A moment hierarchy for spins 1/2 on a polyhedron of 14 triangles and 6 pentagons

All 18 sites have spin s = 1/2. H = Σ J Sᵢ·Sⱼ over 36 bonds:
J = 1 on the path 1–2–…–18, 1–13, 1–14, 2–9, 3–8, 3–9, 4–14, 4–15, 5–15, 6–8, 7–10, 7–17, 8–10, 9–12, 10–12, 11–18, 13–16, 14–16, 15–17, 16–18
It has 262,144 states and 6 site symmetries. Enclose its ground-state energy E₀.

Bounds are rounded outwards (lower ones down, upper ones up). Gaps and percentages come from the printed bounds.

Luttinger–Tisza. As a matrix, J + diag(μ) ⪰ 0 for μ = 2.09 on {1,2,5,6,11,18}, 2.25 on {3,4,7,12,13,17} and 2.46 on {8,9,10,14,15,16}. Then H + ½Σ μSᵢ² is a sum of squares, and E₀ ≥ −½Σ μ s(s+1) = −½(6×2.09×0.75 + 6×2.25×0.75 + 6×2.46×0.75) ≥ −15.3000. With s² instead, unentangled states have ⟨H⟩ ≥ −5.1000.

Or split H into solvable pieces and their symmetry images, and add up the minima. S(A) sums the spins on the sites A:
  0.5 S₁·S(2,13,14) ≥ −0.5×(1/2)×(3/2 + 1) = −0.625 [6 images]
  0.25 S(1,13,14)² ≥ 0.25×(1/2)×(3/2) = 0.1875; likewise S(2,3,9)², S(4,5,15)², S(6,7,8)², S(10,11,12)² and S(16,17,18)²
  0.5 S₃·S(4,8) ≥ −0.5×(1/2)×(1 + 1) = −0.5; likewise S₄·S(3,14), S₇·S(10,17), S₁₂·S(9,13), S₁₃·S(12,16) and S₁₇·S(7,15)
  0.25 S(3,8,9)² ≥ 0.25×(1/2)×(3/2) = 0.1875; likewise S(4,14,15)², S(7,8,10)², S(9,10,12)², S(13,14,16)² and S(15,16,17)²
  0.25 S(8,9,10)² ≥ 0.25×(1/2)×(3/2) = 0.1875; likewise S(14,15,16)²
Pairs in several pieces get their full J: 2×0.5 = 1 on 1–2, 1–13, 1–14, 3–4, 3–8, 3–9, 8–9 (and pairs equivalent by symmetry). Subtract the squares' s(s+1) terms, 10.5×0.75 = 7.875. So E₀ ≥ −6×0.625 + 6×0.1875 − 6×0.5 + 6×0.1875 + 2×0.1875 − 7.875 = −12. Luttinger–Tisza's optimum would make 0.25 S(1,13,14)² ≈ 0.03, below its minimum.

Singlets on 1–14, 2–3, 4–15, 5–6, 7–17, 8–10, 9–12, 11–18, 13–16 give E₀ ≤ −9×0.75 = −6.75.

Matrix-product states of spin 0 keeping 10, 30, 100 and 126 multiplets (2 s) certify E₀ ≤ −8.4869, −8.7590, −8.8583 and −8.8586. From below, minimize ⟨H⟩ over moments that obey ⟨O†O⟩ ≥ 0 for O in a growing span of operators, and two commutator conditions that any ground state meets. Quadratics are Sᵢ·Sⱼ, Sᵢ×Sⱼ and the symmetric traceless tensors SᵢᵃSⱼᵇ. Gaps are relative to the best trial energy, −8.8586:
  the identity and the 18 spins, which is Luttinger–Tisza with the best μ (30 moments, <0.1 s): E₀ ≥ −15.2873, gap 73%
  + quadratics on the 36 bonds (309 moments, 0.2 s): E₀ ≥ −9.9251, gap 12%
  + quadratics on 96 pairs within distance 2 (1356 moments, 2 s): E₀ ≥ −9.6614, gap 9.1%
  + quadratics on all 153 pairs (1614 moments, 5 s): E₀ ≥ −9.4146, gap 6.3%
  + ⟨[H, Sᵢ·Sⱼ×Sₖ]⟩ = 0 (1614 moments, 6 s): E₀ ≥ −9.3761, gap 5.8%
  + ⟨[O†, [H, O]]⟩ ≥ 0 (1614 moments, 24 s): E₀ ≥ −9.3110, gap 5.1%
So −0.51728 ≤ E₀/18 ≤ −0.49214. Entanglement gains at least −5.1 + 8.8586 = 3.7586, and the enclosure's width, 0.4524, is 12% of that.

The quadratics gain 5.8727 in reaching −9.4146. That bound falls to −9.6169 (3% of the gain lost) without Sᵢ·Sⱼ, falls to −9.6947 (5% of the gain lost) without Sᵢ×Sⱼ and falls to −9.4356 (under 1% of the gain lost) without the tensors.

Uncertified mean ⟨Sᵢ·Sⱼ⟩ in the last relaxation (trial state in brackets), for 51 of the 153 pairs:
  distance 1: −0.469 (−0.532) on 3 pairs like 1–2, −0.243 (−0.127) on 6 pairs like 1–13, −0.277 (−0.281) on 6 pairs like 1–14, −0.391 (−0.471) on 3 pairs like 3–4, −0.306 (−0.222) on 6 pairs like 3–8, −0.095 (−0.166) on 6 pairs like 3–9, −0.202 (−0.179) on 6 pairs like 8–9
  distance 2: 0.077 (0.046) on 6 pairs like 1–3
  distance 3: −0.025 (−0.018) on 6 pairs like 1–5
  distance 4: 0.009 (0.002) on 3 pairs like 1–6
The pieces' gap of 35% arises as the trial state's unrounded correlations give 0.5 S₁·S(2,13,14) ≈ −0.47 against −0.625, 0.25 S(1,13,14)² ≈ 0.28 against 0.1875, 0.5 S₃·S(4,8) ≈ −0.35 against −0.5, 0.25 S(3,8,9)² ≈ 0.28 against 0.1875 and 0.25 S(8,9,10)² ≈ 0.29 against 0.1875.

With ⟨H⟩ at most the trial energy, quadratics and commutators certify that in any ground state ⟨Sᵢ·Sⱼ⟩, averaged over the 6 pairs like 1–13, is in [−0.51, 0.038], which leaves its sign open. Likewise S(S+1) ≤ 3.1, so the total spin is at most 1.